Handy–Bessis bounds for the asymmetric double well x⁶ + 2x⁵ − 3x⁴ − 6x²

A particle on the whole line has H = ½p² + V, with V = x⁶ + 2x⁵ − 3x⁴ − 6x² and ħ = m = 1. V has a local minimum of −107 at x ≈ −2.56; a local minimum of −6.90 at x ≈ 1.19; a local maximum of 0 at x = 0. Bound the lowest level, E₀.

Bounds, including derived ones, are rounded outwards (lower ones down, upper ones up). Widths come from the printed numbers.

The lowest state has no node, so μₜ = ∫xᵗψ dx are the moments of a positive measure. For a test function h, (H − E)h = R with
  R = −0.5h″ + (x⁶ + 2x⁵ − 3x⁴ − 6x² − E)h.
At E = E₀, ∫Rψ dx = 0. Taking h = xᵗ gives
  μₜ₊₆ + 2μₜ₊₅ − 3μₜ₊₄ − 6μₜ₊₂ − Eμₜ − 0.5t(t − 1)μₜ₋₂ = 0
With μ₀ = 1, in terms of E, μ₁, μ₂, μ₃, μ₄ and μ₅,
  μ₆ = E + 6μ₂ + 3μ₄ − 2μ₅
  μ₇ = −2E + Eμ₁ − 12μ₂ + 6μ₃ − 6μ₄ + 7μ₅
  μ₈ = 1 + 7E − 2Eμ₁ + 42μ₂ + Eμ₂ − 12μ₃ + 27μ₄ − 20μ₅
  μ₉ = −2 − 20E + 3μ₁ + 7Eμ₁ − 120μ₂ − 2Eμ₂ + 42μ₃ + Eμ₃ − 72μ₄ + 67μ₅

Their Hankel matrix must be positive. For instance,
  μ₄μ₆ − μ₅² = Eμ₄ + 6μ₂μ₄ + 3μ₄² − 2μ₄μ₅ − μ₅² ≥ 0
Where that fails, some h has R > 0, which the integral above forbids at E₀. At E = −102,
  h = x⁴ + 10x³ + 37x² + 60x + 36.04
  h″ = 12x² + 60x + 74
  R = x¹⁰ + 12x⁹ + 54x⁸ + 104x⁷ + 39.04x⁶ − 167.92x⁵ − 228.12x⁴ + 660x³ + 3551.76x² + 6090x + 3639.08
R is positive, with minimum 0.0086 at x ≈ −2.58. As h > 0 too, the local energy E + R/h exceeds E, and E₀ > −102 (Barta).
At E = −90,
  h = x⁶ + 15.3x⁵ + 96.4x⁴ + 320.1x³ + 590.9x² + 575.3x + 231.016
  h″ = 30x⁴ + 306x³ + 1156.8x² + 1920.6x + 1181.8
  R = x¹² + 17.3x¹¹ + 124x¹⁰ + 467x⁹ + 935.9x⁸ + 705x⁷ − 879.484x⁶ − 1807.468x⁵ + 4422.552x⁴ + 25204.2x³ + 51216.504x² + 50816.7x + 20200.54
R is positive, with minimum 0.0075 at x ≈ −2.27. Here h changes sign at x ≈ −2.89 and −2.13. Kept only where h < 0, so that hR < 0, the test function is a trial state of energy below E, so E₀ < −90.
The table has the best bounds found as more moments are used, each with an exactly checked h. Diagonalization guides the search for E. The interval's width is relative to the first excitation energy, E₁ − E₀ ≈ 18.2.

moments up to | matrix size | E₀ | width | seconds
x⁶ | 4 | ≥ −106.7 | — | 0.02
x⁸ | 5 | ≥ −106.7 | — | 0.03
x¹⁰ | 6 | ≥ −100.9 | — | 0.04
x¹² | 7 | [−100.5, −91.9] | 0.47 | 0.04
x¹⁴ | 8 | [−98.5, −94.5] | 0.22 | 0.05
x¹⁶ | 9 | [−97.8, −96.0] | 0.099 | 0.07
x²⁰ | 11 | [−97.18, −96.86] | 0.018 | 0.1
x²⁴ | 13 | [−97.121, −97.058] | 0.0035 | 0.1
x²⁸ | 15 | [−97.096, −97.0834] | 6.9×10⁻⁴ | 0.3
x³² | 17 | [−97.0883, −97.0855] | 1.5×10⁻⁴ | 0.3
x⁴⁰ | 21 | [−97.08739, −97.087243] | 8.1×10⁻⁶ | 0.5

Any positive factor may multiply both the measure and the test function, which changes the recursion. With moments up to x¹⁶, and factors scaled to the diagonalized state's size:

factor | E₀ | width
exp(−0.016x²) | [−97.7, −95.9] | 0.099
exp(−0.04x²) | [−97.7, −95.9] | 0.099
exp(−0.1x²) | [−97.57, −95.7] | 0.10
exp(−0.001x⁴) | [−97.7, −95.9] | 0.099
exp(−0.003x⁴) | [−97.7, −95.9] | 0.099
exp(−0.008x⁴) | [−97.50, −95.9] | 0.088

With the factor exp(−0.008x⁴),
  R = −0.5h″ + 0.032x³h′ + (0.999488x⁶ + 2x⁵ − 3x⁴ − 5.952x² − E)h
  0.999488μₜ₊₆ + 2μₜ₊₅ − 3μₜ₊₄ + 0.032(t − 186)μₜ₊₂ − Eμₜ − 0.5t(t − 1)μₜ₋₂ = 0
At E = −101,
  h = x⁶ + 10x⁵ + 40x⁴ + 90x³ + 148x² + 185x + 114.32
  h′ = 6x⁵ + 50x⁴ + 160x³ + 270x² + 296x + 185
  h″ = 30x⁴ + 200x³ + 480x² + 540x + 296
  R = 0.999488x¹² + 11.99488x¹¹ + 56.97952x¹⁰ + 139.95392x⁹ + 202.164224x⁸ + 152.98528x⁷ − 91.69853184x⁶ + 156.6x⁵ + 2810.616x⁴ + 7894.8x³ + 14027.56736x² + 18415x + 11398.32
R is positive, with minimum 0.14 at x ≈ −2.59. Also h > 0, so E₀ > −101.
At E = −95,
  h = x⁸ + 17x⁷ + 124x⁶ + 506x⁵ + 1261.1x⁴ + 1961.9x³ + 1857.09x² + 976.848x + 218.943
  h′ = 8x⁷ + 119x⁶ + 744x⁵ + 2530x⁴ + 5044.4x³ + 5885.7x² + 3714.18x + 976.848
  h″ = 56x⁶ + 714x⁵ + 3720x⁴ + 10120x³ + 15133.2x² + 11771.4x + 3714.18
  R = 0.999488x¹⁴ + 18.991296x¹³ + 154.936512x¹² + 702.740928x¹¹ + 1894.7583168x¹⁰ + 2867.7195072x⁹ + 1377.39916992x⁸ − 2510.924146176x⁷ + 1008.610501184x⁶ + 33731.4556x⁵ + 106353.12508x⁴ + 175537.55984x³ + 167553.801264x² + 86914.86x + 18942.495
R is positive, with minimum 0.0010 at x ≈ −2.75. Here h changes sign at x ≈ −2.95 and −2.08, so E₀ < −95.

moments up to | E₀ with this factor | width | seconds
x⁶ | ≥ −106.5 | — | 0.02
x⁸ | [−106.2, 25.4] | 7.2 | 0.04
x¹⁰ | [−101.1, −20.4] | 4.4 | 0.04
x¹² | [−99.8, −90.6] | 0.51 | 0.05
x¹⁴ | [−98.7, −95.4] | 0.18 | 0.05
x¹⁶ | [−97.50, −95.9] | 0.088 | 0.06
x²⁰ | [−97.19, −96.92] | 0.015 | 0.09
x²⁴ | [−97.121, −97.072] | 0.0027 | 0.1
x²⁸ | [−97.093, −97.0828] | 5.6×10⁻⁴ | 0.2
x³² | [−97.0879, −97.0859] | 1.1×10⁻⁴ | 0.3
x⁴⁰ | [−97.087334, −97.08723] | 5.7×10⁻⁶ | 0.6

Together, these bounds put E₀ in [−97.087334, −97.087243]. E₀ is concave in the coefficient of x⁶ in V, with slope ⟨x⁶⟩. The same method gives E₀ ≥ −98.2055 at 0.996 and E₀ ≥ −95.987847 at 1.004. The chords to E₀ ≤ −97.087243 at 1 put ⟨x⁶⟩ in [274.8, 279.6], and diagonalization gives 277.2.

Let E* be the lowest level for V = x⁶ + 2x⁵ − 3x⁴ − 3x². With test functions exp(−0.008x⁴) h,
  R = −0.5h″ + 0.032x³h′ + (0.999488x⁶ + 2x⁵ − 3x⁴ − 2.952x² − E)h
  0.999488μₜ₊₆ + 2μₜ₊₅ − 3μₜ₊₄ + 0.008(4t − 369)μₜ₊₂ − Eμₜ − 0.5t(t − 1)μₜ₋₂ = 0
  μ₆ = (15625E + 46125μ₂ + 46875μ₄ − 31250μ₅)/15617
  μ₇ = (−488281250E + 244015625Eμ₁ − 1441406250μ₂ + 712525625μ₃ − 1464843750μ₄ + 1708609375μ₅)/243890689
At E = −84,
  h = x⁴ + 10x³ + 37x² + 60x + 36.07
  h′ = 4x³ + 30x² + 74x + 60
  h″ = 12x² + 60x + 74
  R = 0.999488x¹⁰ + 11.99488x⁹ + 53.981056x⁸ + 103.96928x⁷ + 42.22753216x⁶ − 136.42x⁵ − 131.066x⁴ + 664.8x³ + 2995.52136x² + 5010x + 2992.88
R is positive, with minimum 0.079 at x ≈ −2.54. Also h > 0, so E* > −84.
At E = −70,
  h = x⁶ + 15.3x⁵ + 96x⁴ + 316.1x³ + 576.24x² + 551.98x + 217.41
  h′ = 6x⁵ + 76.5x⁴ + 384x³ + 948.3x² + 1152.48x + 551.98
  h″ = 30x⁴ + 306x³ + 1152x² + 1896.6x + 1152.48
  R = 0.999488x¹² + 17.2921664x¹¹ + 123.550848x¹⁰ + 462.0381568x⁹ + 917.38496512x⁸ + 713.15978624x⁷ − 608.56531392x⁶ − 1052.9016x⁵ + 4388.58888x⁴ + 20362.2184x³ + 39119.00568x² + 37690.3x + 14642.46
R is positive, with minimum 0.023 at x ≈ −2.18. Here h changes sign at x ≈ −2.90 and −2.04, so E* < −70.
Moments up to x⁴⁰ put E* in [−78.186114, −78.18598], and E* − E₀ in [18.901129, 18.901354].